Temple and Schur bounds for Cu₂Mn₂ as a triangle with a dangling site

Sites 1, 2 are Cu²⁺ (s = 1/2); sites 3, 4 are Mn²⁺ (s = 5/2). H = Σ J Sᵢ·Sⱼ over 4 bonds (model values, cm⁻¹):
J = 20 on 1–2
J = 11 on 2–3
J = 10 on 1–3
J = 3 on 3–4
Bound E(S), the lowest energy of total spin S, and find the ground state's spin.

Bounds are rounded outwards (lower ones down, upper ones up), and the terms of Schur's sum are rounded up. Errors and differences come from the printed numbers.

With S(…) summing spins, H is H₀ = 20 S₁·S₂ + 10 S(1,2)·S₃ + 3 S(1,2,3)·S₄ plus V = −3 S₁·S₄ + S₂·S₃ − 3 S₂·S₄. If S(1,2) and S(1,2,3) have spins a and b, H₀ has Kambe's levels ε = 5 a(a+1) + 3.5 b(b+1) + 1.5 S(S+1) − 71.875. Piece by piece,
  −3 S₁·S₄ ≥ −3×(1/2)×(5/2) = −3.75
  S₂·S₃ ≥ −(1/2)×(5/2 + 1) = −1.75
  −3 S₂·S₄ ≥ −3×(1/2)×(5/2) = −3.75
So V ≥ −3.75 − 1.75 − 3.75 = −9.25.

By Weyl, a sector's nth level is at least its nth ε − 9.25; ρ is this bound for n = 2. Its first Kambe state has ⟨H⟩ = η ≥ E, where each bond of V adds J × projection factors × the dot product of the groups it joins. V's squared elements w to other states follow from 6j symbols, and only nonzero ones are listed. Temple gives E ≥ η − Σw/(ρ − η) if η < ρ. The Schur complement gives E ≥ L if L < ρ and Σ w/(ε − 9.25 − L) ≤ η − L.

S = 1, 4 multiplets: (a, b) = (1, 3/2) at ε = −45.75, (0, 5/2) at −38.25, (1, 5/2) at −28.25, (1, 7/2) at −3.75.
  η = −45.75 − 3×(−1/5)×(−21/4) + 1×(1/2)×(−7/2) − 3×(−1/5)×(−21/4) = −53.8, and ρ = −47.5.
  To (1, 5/2) at −28.25: w = (−3 − 3)²×49/150 = 11.76
  Temple: E ≥ −53.8 − 11.76/6.3 ≥ −55.667, worse than Weyl's −55.
  Schur: L = −54.493 works, as 11.76/16.993 ≤ 0.6921 ≤ 0.693.

S = 2, 4 multiplets: (a, b) = (1, 3/2) at ε = −39.75, (0, 5/2) at −32.25, (1, 5/2) at −22.25, (1, 7/2) at 2.25.
  η = −39.75 − 3×(−1/5)×(−13/4) + 1×(1/2)×(−7/2) − 3×(−1/5)×(−13/4) = −45.4, and ρ = −41.5.
  To (1, 5/2) at −22.25: w = (−3 − 3)²×21/25 = 30.24
  Temple: E ≥ −45.4 − 30.24/3.9 ≥ −53.154, worse than Weyl's −49.
  Schur: L = −47.313 works, as 30.24/15.813 ≤ 1.9124 ≤ 1.913.

S = 0, 2 multiplets: (a, b) = (0, 5/2) at ε = −41.25, (1, 5/2) at −31.25.
  η = −41.25 + 0 + 0 + 0 = −41.25, and ρ = −40.5.
  To (1, 5/2) at −31.25: w = (−3 + 1 + 3)²×35/16 = 2.1875
  Temple: E ≥ −41.25 − 2.1875/0.75 ≥ −44.167.
  Schur: L = −42.401 works, as 2.1875/1.901 ≤ 1.1508 ≤ 1.151.

Diagonalization certifies −54.22163 ≤ E(1) ≤ −54.22162. Errors from that upper end, relative to η − E ≈ −53.8 + 54.22162 = 0.42162, with Schur and Ritz keeping the lowest Kambe states exactly:
  Weyl: ≥ −55 (185%)
  Temple: ≥ −55.667 (343%)
  1 state: ≥ −54.493 (64%), ≤ −53.8 (100%)
  2 states: ≥ −54.498 (66%), ≤ −53.800 (100%)
  3 states: ≥ −54.22236 (0.18%), ≤ −54.2201 (0.36%)
Schur's bound holds at every size, but need not rise with it.
Second-order perturbation theory, −53.8 − 11.76/17.5 ≈ −54.472, is too low by 59% of η − E.

For other spins Weyl gives E(3) ≥ −40 from (1, 3/2), E(4) ≥ −28 from (1, 3/2), E(5) ≥ −5.5 from (0, 5/2), and no less for the rest. So S = 1 is lowest, by between −47.313 + 54.22162 = 6.90862 and −45.4 + 54.22163 = 8.82163 cm⁻¹.